A particle in a polyiamond of 37 triangles

·· ·· ·· ·· ▲A ·· ·· ·· ·· ·· ··
·· ▲B ·· ·· ▼C ▲D ▼E ▲F ▼G ▲H ▼I
▲J ▼K ▲L ▼M ▲N ▼O ▲P ▼Q ▲R ·· ··
▼S ▲T ▼U ▲V ▼W ▲X ▼Y ▲Z ▼a ▲b ··
▲c ▼d ▲e ▼f ▲g ▼h ▲i ·· ·· ·· ··
·· ·· ·· ·· ▼j ▲k ·· ·· ·· ·· ··

These equilateral triangles of side 1 are joined along their common edges. Bound the lowest eigenvalue λ₁ of the continuum −∇² with hard walls. Where is the particle?

Bounds are rounded outwards (lower ones down, upper ones up), and the tabulated levels μ are rounded down. Gaps come from the printed bounds.

The area is 37√3/4, so Faber–Krahn gives λ₁ ≥ 1.134. Along the three lattice directions, chord lengths ℓ are at most (5, 5, 4) in P, V, Y and g; (5, 4, 4) in O and f; (4, 4, 4) in D. Each chord costs at least π²/ℓ², |∇ψ|² is 2/3 of the three squared derivatives' sum, and no triangle, listed or not, has a smaller Σ1/ℓ² than the first, so λ₁ ≥ (2π²/3)(1/25 + 1/25 + 1/16) ≥ 0.9376.

Crouzeix–Raviart functions are linear on each triangle and match only at edge midpoints. Their lowest level μ obeys μu = 16u − 4s, where s sums u over the other edges of an edge's two triangles. By Collatz–Wielandt, the largest s/u for any positive u on the 43 inner edges bounds μ from below:

edge | u | s | s/u ≤
AC | 8 | 26 | 3.250
BK | 17 | 20 + 40 = 60 | 3.530
CD | 26 | 8 + 29 + 56 = 93 | 3.577
DE | 29 | 26 + 56 + 23 = 105 | 3.621
DO | 56 | 26 + 29 + 76 + 72 = 203 | 3.625
EF | 23 | 29 + 18 + 36 = 83 | 3.609
FG | 18 | 23 + 36 + 6 = 65 | 3.612
FQ | 36 | 23 + 18 + 58 + 31 = 130 | 3.612
GH | 6 | 18 + 2 = 20 | 3.334
HI | 2 | 6 | 3.000
JK | 20 | 17 + 15 + 40 = 72 | 3.600
JS | 15 | 20 + 32 = 52 | 3.467
KL | 40 | 17 + 20 + 45 + 63 = 145 | 3.625
LM | 45 | 40 + 63 + 58 = 161 | 3.578
LU | 63 | 40 + 45 + 60 + 82 = 227 | 3.604
MN | 58 | 45 + 76 + 89 = 210 | 3.621
NO | 76 | 56 + 58 + 89 + 72 = 275 | 3.619
NW | 89 | 58 + 76 + 95 + 93 = 322 | 3.618
OP | 72 | 56 + 76 + 58 + 71 = 261 | 3.625
PQ | 58 | 36 + 72 + 71 + 31 = 210 | 3.621
PY | 71 | 72 + 58 + 79 + 48 = 257 | 3.620
QR | 31 | 36 + 58 + 18 = 112 | 3.613
Ra | 18 | 31 + 22 + 12 = 65 | 3.612
ST | 32 | 15 + 60 + 39 = 114 | 3.563
TU | 60 | 63 + 32 + 39 + 82 = 216 | 3.600
Td | 39 | 32 + 60 + 19 + 29 = 140 | 3.590
UV | 82 | 63 + 60 + 95 + 79 = 297 | 3.622
VW | 95 | 89 + 82 + 79 + 93 = 343 | 3.611
Vf | 79 | 82 + 95 + 47 + 61 = 285 | 3.608
WX | 93 | 89 + 95 + 79 + 74 = 337 | 3.624
XY | 79 | 71 + 93 + 74 + 48 = 286 | 3.621
Xh | 74 | 93 + 79 + 58 + 37 = 267 | 3.609
YZ | 48 | 71 + 79 + 22 = 172 | 3.584
Za | 22 | 18 + 48 + 12 = 78 | 3.546
ab | 12 | 18 + 22 = 40 | 3.334
cd | 19 | 39 + 29 = 68 | 3.579
de | 29 | 39 + 19 + 47 = 105 | 3.621
ef | 47 | 79 + 29 + 61 = 169 | 3.596
fg | 61 | 79 + 47 + 58 + 36 = 220 | 3.607
gh | 58 | 74 + 61 + 36 + 37 = 208 | 3.587
gj | 36 | 61 + 58 + 10 = 129 | 3.584
hi | 37 | 74 + 58 = 132 | 3.568
jk | 10 | 36 | 3.600

So μ ≥ 16 − 4×29/8 = 3/2, from DO, KL and OP. Liu's bound 1/λ₁ ≤ 1/μ + (0.1893h)² allows for what such functions miss on triangles of side h. With h = 1 it gives λ₁ ≥ 1.423. From above, take a continuous piecewise linear ψ with these values on the lattice with h = 1/2, where dots lie on the wall:

                     ·
                   ·   ·
         ·       ·   0   ·   ·   ·   ·   ·   ·   ·
       ·   ·       ·   2   4   4   2   0   0   ·
     ·   2   ·   ·   ·   8   9   6   ·   ·   ·
   ·   5   8  10  11  13  13  10   5   ·
 ·   4  10  15  18  18  17  13   8   4   ·
   ·   7  14  18  20  18  13   7   4   1   ·
     ·   8  14  17  16  11   ·   ·   ·   ·   ·
   ·   3   6   9  10   9   4   ·
 ·   ·   ·   ·   ·   4   ·   ·   ·
                   ·   1   ·
                     ·   ·   ·

With Σψ² = 5319 and Σψψ′ = 13962 over neighbouring pairs, λ₁ ≤ 32(15957 − 13962)/(15957 + 13962) ≤ 2.134. On finer meshes, the same two methods give:

h | edges | μ | lower | upper | gap/upper | time
1/2 | 197 | 1.773 | 1.745 | 2.121 | 18% | 20 ms
1/4 | 838 | 1.861 | 1.853 | 1.993 | 7.0% | 30 ms
1/8 | 3452 | 1.8966 | 1.894 | 1.949 | 2.8% | 70 ms
1/16 | 14008 | 1.911 | 1.910 | 1.933 | 1.2% | 0.9 s (also bounding λ₂ to λ₅)

Given λ₂ ≥ 3.24 from the last mesh, Lehmann–Goerisch with 3485 quartic functions narrows this to 1.92136 ≤ λ₁ ≤ 1.92149.

From the largest down, the probabilities in the best trial state, and in brackets those of the Crouzeix–Raviart eigenvector at h = 1 (both uncertified), are W 13.2% (11.6%), V 11.7% (9.7%), X 8.2% (9.2%), U 8.2% (6.2%), N 8.0% (7.8%), P 6.3% (6.3%), O 5.6% (6.6%), f 5.6% (5.3%), Y 5.2% (6.2%), L 4.3% (3.3%), T 3.3% (2.6%), h 3.1% (4.4%) and the other 25 together 17.3% (20.8%).